Freezing one spin at a time: a lower bound for benzofuran in the Hubbard model

The molecule is C₈H₆O, with the SMILES c1ccc2occc2c1. Its nine heavy atoms, numbered in that order, have one π orbital each, and the 10 bonds are 1–2–…–9, 1–9 and 4–8. The Hamiltonian is H = −t Σ hᵢⱼ + Σ εᵢnᵢ + U Σ nᵢ↑nᵢ↓, where hᵢⱼ = Σσ (c†ᵢσ cⱼσ + h.c.) hops along a bond. Here t = 1 and U = 2, so energies are in units of t. The site energy εᵢ is −3 on oxygen 5, and 0 elsewhere.

We bound E₀, the lowest energy of this finite lattice model with 10 π electrons, from below using only 9×9 matrices.

Bounds are rounded outwards (lower ones down, upper ones up), unless marked “about”. Gaps and percentages come from the printed numbers.

The Hückel levels are −3.648, −1.990, −1.367, −0.907, −0.625, 0.821, 1.104, 1.460 and 2.151, so 10 free electrons close a shell below a gap of 1.446. Minimizing the one-body part and the interaction separately gives about −15.07. From above, the best determinant found gives −11.232 and a Lanczos vector of spin 0 over 15,876 determinants gives E₀ ≤ −11.771, a correlation energy of 0.539.

Every multiplet has a state with five electrons of each spin. Write H = H↑ + H↓, where H↑ has the up spins' one-body terms and half of the interaction. The down electrons don't move in H↑ (a Falicov–Kimball model), so its minimum is found by freezing them on five atoms, raising those by 1, and filling the lowest five levels. H↓ has the same minimum. There are 126 patterns, and all were bounded in interval arithmetic in <0.01 s. These are the lowest eight and the highest two. A bond is cut if just one of its ends holds a frozen electron.

frozen on | equivalent patterns | bonds cut | moving electrons there | energy ≥
{1, 3, 4, 6, 8} | 1 | 8 | 1.94 | −6.3315
{2, 4, 6, 8, 9} | 1 | 8 | 1.95 | −6.3257
{1, 2, 3, 6, 8} | 1 | 7 | 1.96 | −6.3065
{1, 2, 4, 6, 9} | 1 | 7 | 1.99 | −6.3014
{1, 3, 6, 8, 9} | 1 | 7 | 1.97 | −6.2992
{2, 3, 4, 6, 9} | 1 | 7 | 2.00 | −6.2929
{2, 4, 7, 8, 9} | 1 | 6 | 1.94 | −6.2915
{2, 4, 6, 7, 9} | 1 | 9 | 1.99 | −6.2884
{1, 5, 6, 7, 9} | 1 | 4 | 2.66 | −5.7156
{1, 2, 3, 5, 9} | 1 | 4 | 2.71 | −5.6950

With {1, 3, 4, 6, 8} frozen, the filled levels are −3.498, −1.501, −0.970, −0.393 and 0.030, and the next is 1.490. Before rounding, the filled levels add up to the table's first energy, so E₀ ≥ 2×(−6.3315) = −12.6630. That closes 73% of the distance from −15.07 to the upper bound and leaves 165% of the correlation energy.

Nothing yet makes the frozen and the moving electrons share one density, as the two spins do at Sᶻ = 0 in any multiplet. Adding Σ wᵢ(nᵢ↑ − nᵢ↓) to H↑ and subtracting it from H↓ leaves H unchanged, and keeps the halves mirror images. A moving electron now pays wᵢ and a frozen one −wᵢ. The table gives densities per spin and atom for the pattern above, each rounded on its own, and tuned values of w, with w₁ = 0.

atom | frozen | moving | trial state | w
1 | 1 | 0.36 | 0.51 | 0
2 | 0 | 0.70 | 0.51 | 0
3 | 1 | 0.40 | 0.51 | 0
4 | 1 | 0.49 | 0.50 | −0.03
5 | 0 | 0.94 | 0.90 | 0.31
6 | 1 | 0.28 | 0.50 | 0
7 | 0 | 0.72 | 0.54 | 0.03
8 | 1 | 0.41 | 0.52 | −0.01
9 | 0 | 0.71 | 0.51 | 0.01

lowest patterns now | bonds cut | filled levels' sum ≥ | Σw over the pattern | energy ≥
{2, 4, 6, 7, 9} | 9 | −5.9958 | 0.01 | −6.0058
{1, 3, 6, 8, 9} | 7 | −6.0056 | 0 | −6.0056
{1, 3, 6, 7, 8} | 7 | −5.9853 | 0.02 | −6.0053
{1, 3, 5, 6, 8} | 9 | −5.7052 | 0.3 | −6.0052
{1, 2, 4, 7, 9} | 7 | −5.9947 | 0.01 | −6.0047
{1, 2, 3, 6, 8} | 7 | −6.0109 | −0.01 | −6.0009

So E₀ ≥ 2×(−6.0058) = −12.0116, and the gap shrinks by 73%, to 45% of the correlation energy. For other electron numbers N the same steps give:

U | N | a lowest pattern at w = 0 | bonds cut | E₀ ≥ | with tuned w | E₀ ≤ (determinant)
2 | 8 | {4, 6, 7, 9} | 7 | −13.833 | −12.602 | −11.829
2 | 12 | {1, 2, 3, 4, 8, 9} | 2 | −8.699 | −7.982 | −7.257